A band-filling lower bound for the Kondo lattice model on the square lattice with flux π at n = 1

Spin-½ electrons move on an infinite two-dimensional lattice with sites A and B in each cell. Each site i also has a localized spin ½, labelled i′. Each cell's bonds, with the far end's cell offset in brackets, are of two types:
  α: A–B, B–A(1,0), with t = 1
  β: A–A(0,1), with t = 1; B–B(0,1), with t = −1
Each site has four bonds.

  H = −Σ_bonds t T_ij + Σ_sites J_K S_i·S_i′,

with T_ij = Σ_σ (c†_iσ c_jσ + h.c.), n_i = n_i↑ + n_i↓ and S_i the spin at i. Here J_K = 2. There is n = 1 electron per site, and e is the ground-state energy per site. How well does Pauli's principle for composite fermions bound e?

Bounds are rounded outwards (lower ones down, upper ones up). Gaps and percentages come from the printed numbers.

All sites are equivalent, so a ground state averaged over lattice symmetries and spin rotations has ⟨n_iσ⟩ = 1/2. Let F_i = (S_i′·σ)c_i, with σ the Pauli matrices, and y = S_i·S_i′. Summed over spin, c†F = 2y and F†F = (3/4)n_i − 2y. The mean anticommutators are 1 for c and 3/4 − 2⟨y⟩ for F, with no cross term, and ⟨y⟩ ≥ −3/4 makes the latter at most 9/4. For any μ and λ, H − (μ − 3λ/4)N is a quadratic form in (c, F), and each level ε of the hopping matrix gives it the block [[ε − μ, 0.5 + λ/2], [0.5 + λ/2, λ]]. Since 0 ≤ A†A ≤ {A, A†} for any sum A of these operators, the matching block of occupations lies between 0 and diag(1, 9/4). Its least energy f is the sum of the negative eigenvalues of that diagonal matrix times the form's block. They solve E² − τE + D = 0, with τ the product's trace and D its determinant. With both spins,
  e ≥ μ − 0.75λ + 2 avg f(ε),
where avg is the mean over the levels.

At wave vector k the levels solve ε² − 4 − 2 cos k₁ − 2 cos 2k₂ = 0. Let w sum the products of t over the walks of j steps from A to each site. By j:
    1: 1 on B(−1,0), A(0,−1), B, A(0,1). Σw² = 4.
    2: 4 on A; 1 on A(−1,0), A(0,−2), A(0,2), A(1,0). Σw² = 20.
    3: 5 on B(−1,0), A(0,−1), B, A(0,1); 1 on B(−2,0), B(−1,−2), A(−1,−1), A(−1,1), B(−1,2), A(0,−3), B(0,−2), B(0,2), A(0,3), A(1,−1), B(1,0), A(1,1). Σw² = 112.
    4: 20 on A; 8 on A(−1,0), A(0,−2), A(0,2), A(1,0); 2 on A(−1,−2), A(−1,2), A(1,−2), A(1,2); 1 on A(−2,0), A(0,−4), A(0,4), A(2,0). Σw² = 676.
    5: 28 on 4 sites; 10 on 8 sites; 9 on 4 sites; 2 on 8 sites; 1 on 12 sites. Σw² = 4304.
    6: 112 on A; 57 on 4 sites; 24 on 4 sites; 12 on 4 sites; 3 on 8 sites; 1 on 4 sites. Σw² = 28496.
The moment M_j = avg ε^j is (−1)^j w at the start, and M_2j = Σw². So M_2 = 4, M_4 = 20, M_6 = 112 and M_8 = 676, and odd ones vanish.

A site's |t| add up to 4, so x = ε/4 lies in [−1, 1], and any polynomial p(x) ≤ f there gives a bound. It suffices that p ≤ 0, p ≤ τ and p² − τp + D ≥ 0, which exact root isolation confirms. The mean of x^j is M_j/4^j.
  μ = −0.3, λ = 0.1: τ = ε + 0.525, D = 0.225ε − 0.613125, p = −1.541x² + 1.942x − 0.65, and −0.375 + 2(−0.65 − 1.541 × 0.25) gives e ≥ −2.4455.
  μ = −0.2, λ = 0.1: τ = ε + 0.425, D = 0.225ε − 0.635625, p = 0.49x⁴ − 0.05x³ − 1.808x² + 2.031x − 0.664, and −0.275 + 2(−0.664 − 1.808 × 0.25 + 0.49 × 0.078125) gives e ≥ −2.4305.
  μ = −0.2, λ = 0.1: τ = ε + 0.425, D = 0.225ε − 0.635625, p = −1.3x⁶ + 0.025x⁵ + 1.943x⁴ − 0.037x³ − 2.268x² + 2.027x − 0.619, and −0.275 + 2(−0.619 − 2.268 × 0.25 + 1.943 × 0.078125 − 1.3 × 7/256) gives e ≥ −2.4145.
For the last, with each entry rounded from its exact value:
ε | τ | D | roots | f | p
−4 | −3.575 | −1.536 | −3.963, 0.388 | −3.963 | −4.259
−3 | −2.575 | −1.311 | −3.010, 0.435 | −3.010 | −3.022
−2 | −1.575 | −1.086 | −2.094, 0.519 | −2.094 | −2.095
−1 | −0.575 | −0.861 | −1.259, 0.684 | −1.259 | −1.260
0 | 0.425 | −0.636 | −0.613, 1.038 | −0.613 | −0.619
1 | 1.425 | −0.411 | −0.246, 1.671 | −0.246 | −0.247
2 | 2.425 | −0.186 | −0.074, 2.499 | −0.074 | −0.075
3 | 3.425 | 0.039 | 0.012, 3.413 | 0 | −0.001
4 | 4.425 | 0.264 | 0.061, 4.364 | 0 | −0.229

Upper bounds come from trial states. Uncorrelated sites, filled at random so as to minimize just the on-site terms, have energy −1.5. A Fermi sea among frozen local spins (hardly any net spin) gives e ≤ −1.9897. Separate strips holding 3/4 of the bonds, in matrix-product states of bond dimension 120, give e ≤ −2.0378. A gap is the distance from a lower bound to −2.0378, relative to the energy −1.5 + 2.0378 = 0.5378 gained over the uncorrelated sites.

Higher degrees use longer walks:
highest degree allowed | μ | λ | lower bound | gap | seconds
2 | −0.3 | 0.1 | −2.4455 | 76% | 0.1
4 | −0.2 | 0.1 | −2.4305 | 73% | 0.1
6 | −0.2 | 0.1 | −2.4145 | 70% | 0.2
8 | −0.15 | 0.12 | −2.4072 | 69% | 0.2
12 | −0.16 | 0.12 | −2.4070 | 69% | 0.3
16 | −0.17 | 0.13 | −2.4061 | 68% | 0.6
24 | −0.16 | 0.13 | −2.4059 | 68% | 3

Bounding the two parts of H separately gives −1.9170 for the free band (at degree 24) and −1.5 for the on-site term, or −3.4170 together, a gap of 256%. The table's last row closes 73% of that. With λ = 0, which leaves out the identity for F†F, degree 24 gives −2.4653 in place of −2.4059.

Anderson's bound instead spreads one cell of H over equivalent terms of an operator h on the sites A00 B00 B01 A10, numbered from 1, and takes its lowest level over all particle numbers. Symmetries may change signs of c, so within a type a hopping on a bond of opposite t counts with a minus sign. Sites are named by position, so B10 is site B of cell (1,0). The best weights round to
  h = −2(T_12 + T_24)/2 + 2 T_23 + 4 S_2·S_2′.
With 0, 1, 2, … electrons the lowest levels are about 0.00, −4.37, −5.365, −5.365, −5.365, −5.365, −5.365, −4.37, 0.00. The proved minimum gives e ≥ −5.3650/2 = −2.6825.
Below, n varies, and new upper bounds are from mean-field states.
n | separate parts | degree 24 | cluster | upper bound
1/4 | −1.0216 | −0.9341 | −1.2380 | −0.7145
1/2 | −1.9383 | −1.6495 | −2.1184 | −1.2692
3/4 | −2.7693 | −2.1513 | −2.5461 | −1.7022
1 | −3.4170 | −2.4059 | −2.6825 | −2.0378
The cluster never beats the degree-24 bound here.

Result: −2.4059 ≤ e ≤ −2.0378, a gap of 68%. The lower bound comes from band filling at degree 24, by a separate certificate that is not shown. The best mean-field energy found, −1.9897, is too high by 0.0481 to 0.4162.